Order of two Bloch levels at Z in a tetragonal lattice with space group P4/mmm

A particle in the infinite continuum has H = −∇² + V, with

V = 1.5 C₁ + 2.5 C₂
C₁ = cos x cos z + cos y cos z
C₂ = cos x cos y cos z

The coordinates are the phases bᵢ·r of the cell's reciprocal basis, so ∇² = ∂x² + ∂y² + 1.5∂z², with energies in units of ħ²b₁²/2m. Reciprocal vectors G = (h, j, l) have integer entries, and |G|² = h² + j² + 1.5l².

At Bloch vector k = (0, 0, 1/2), sector A is even under (x, y, z) → (−x, y, z) and (−y, −x, z), and odd under (x, y, −z). Sector B is even under (−x, y, z), (−y, −x, z) and (x, y, −z). Bound their lowest levels, E_A and E_B, and Δ = E_B − E_A.

Bounds are rounded outwards (lower ones down, upper ones up), and each term in a sum's upper bound is rounded up. Percentages, and bounds on Δ for this V, come from the printed numbers.

Term by term, V ≥ v = −(1.5×2 + 2.5×1) = −5.5.

Sector A has symmetrized waves of kinetic energy 0.375, 1.375, 2.375, …, of which five are needed.

function | kinetic energy t | mean square
f₁ = sin(z/2) | 0.375 | 1/2
f₂ = cos x sin(z/2) + cos y sin(z/2) | 1.375 | 1/2
f₃ = cos x cos y sin(z/2) | 2.375 | 1/8
f₄ = cos x sin(3z/2) + cos y sin(3z/2) | 4.375 | 1/2
f₅ = cos x cos y sin(3z/2) | 5.375 | 1/8

C₁f₁ = −(1/2) f₂ + (1/2) f₄
C₂f₁ = −(1/2) f₃ + (1/2) f₅
Vf₁ = −0.75 f₂ − 1.25 f₃ + 0.75 f₄ + 1.25 f₅

So f₁ has energy θ = 0.375, and squared couplings (after normalization) w₂ = 0.75² = 0.5625, w₃ = 1.25²/4 = 0.390625, w₄ = 0.75² = 0.5625 and w₅ = 1.25²/4 = 0.390625. Orthogonal to f₁, H ≥ t + v ≥ 1.375 − 5.5 = −4.125. By the Schur complement, any E below −4.125 with Σ w/(t + v − E) ≤ θ − E is a lower bound. At E = −4.27 the sum is 0.5625/0.145 + 0.390625/1.145 + 0.5625/3.145 + 0.390625/4.145 ≤ 3.880 + 0.342 + 0.179 + 0.095 = 4.496, and θ − E = 4.645, so E_A ≥ −4.27. Temple's inequality gives nothing from f₁, since −4.125, the bound on the sector's second level, doesn't exceed θ. V averages −0.625 in f₂, so f₁ + u f₂ has energy (0.375 − 1.5 u + 0.75 u²)/(1 + u²), and u = 0.78 gives E_A ≤ −0.21.

Sector B starts at t = 0.375, 1.375, 2.375, …, of which five are needed.

function | t | mean square
g₁ = cos(z/2) | 0.375 | 1/2
g₂ = cos x cos(z/2) + cos y cos(z/2) | 1.375 | 1/2
g₃ = cos x cos y cos(z/2) | 2.375 | 1/8
g₄ = cos x cos(3z/2) + cos y cos(3z/2) | 4.375 | 1/2
g₅ = cos x cos y cos(3z/2) | 5.375 | 1/8

C₁g₁ = (1/2) g₂ + (1/2) g₄
C₂g₁ = (1/2) g₃ + (1/2) g₅
Vg₁ = 0.75 g₂ + 1.25 g₃ + 0.75 g₄ + 1.25 g₅

Here θ = 0.375, and w₂ = 0.75² = 0.5625, w₃ = 1.25²/4 = 0.390625, w₄ = 0.75² = 0.5625 and w₅ = 1.25²/4 = 0.390625. E must stay below 1.375 − 5.5 = −4.125. At E = −4.27 the sum is 0.5625/0.145 + 0.390625/1.145 + 0.5625/3.145 + 0.390625/4.145 ≤ 3.880 + 0.342 + 0.179 + 0.095 = 4.496, and θ − E = 4.645, so E_B ≥ −4.27. Temple fails, as −4.125 ≤ θ. V averages 0.625 in g₂, so g₁ + u g₂ has energy (0.375 + 1.5 u + 2 u²)/(1 + u²), and u = −0.39 gives E_B ≤ 0.09.

So far −4.06 ≤ Δ ≤ 4.36, which leaves the order open. Now let P project on a sector's n functions of least kinetic energy, listed above or not. Ritz's upper bound ignores the rest. Schur's lower bound keeps the couplings to them, but lowers V to −5.5 among them. Aronszajn's lowers W = V + 5.5 ≥ 0 to WP(PWP)⁻¹PW, and also bounds the second level, which Temple's inequality needs.

sector | n | Ritz (upper) | Schur | Aronszajn | Temple | (upper − best lower)/splitting | time
A | 1 | 0.38 | −4.27 | −4.15 | no bound | 383% | 5 ms
A | 3 | −0.52 | −2.85 | −2.38 | no bound | 157% | 7 ms
A | 8 | −1.16 | −1.41 | −1.36 | −1.66 | 17% | 6 ms
A | 18 | −1.271 | −1.289 | −1.287 | −1.345 | 1.4% | 6 ms
A | 40 | −1.283264 | −1.283333 | −1.283330 | −1.283966 | 0.0056% | 9 ms
A | 88 | −1.28332196 | −1.28332203 | −1.28332202 | −1.28332301 | 5.1×10⁻⁶% | 17 ms
B | 1 | 0.38 | −4.27 | −4.15 | no bound | 383% | 5 ms
B | 3 | 0.04 | −2.40 | −2.19 | no bound | 189% | 5 ms
B | 8 | −0.089 | −0.130 | −0.126 | −0.174 | 3.1% | 5 ms
B | 18 | −0.1008 | −0.1027 | −0.1026 | −0.1119 | 0.15% | 5 ms
B | 40 | −0.1020018 | −0.1020052 | −0.1020051 | −0.1020559 | 0.00028% | 7 ms

Hence 1.18131686 ≤ Δ ≤ 1.18132022, and A is lower. Among all the levels at this k (uncertified), E_A is band 1 and E_B is band 2.

First-order perturbation theory gives Δ = 0, missing the splitting. Second order gives 0.375 − 0.5625/1 − 0.390625/2 − 0.5625/4 − 0.390625/5 ≈ −0.602 for A, which is provably too high, by about 58% of |Δ|. For B it gives 0.375 − 0.5625/1 − 0.390625/2 − 0.5625/4 − 0.390625/5 ≈ −0.602, which is provably too low, by about 42% of |Δ|.

By Hellmann–Feynman, ⟨C⟩ is a level's slope in that term's amplitude. Every term has mean 0 in f₁ and g₁. The means in the converged states are uncertified.

term | mean in state A | in state B
C₁ | −1.21 | −0.30
C₂ | −0.48 | −0.12

Removing any one term leaves a proved |Δ| ≤ 0.000001.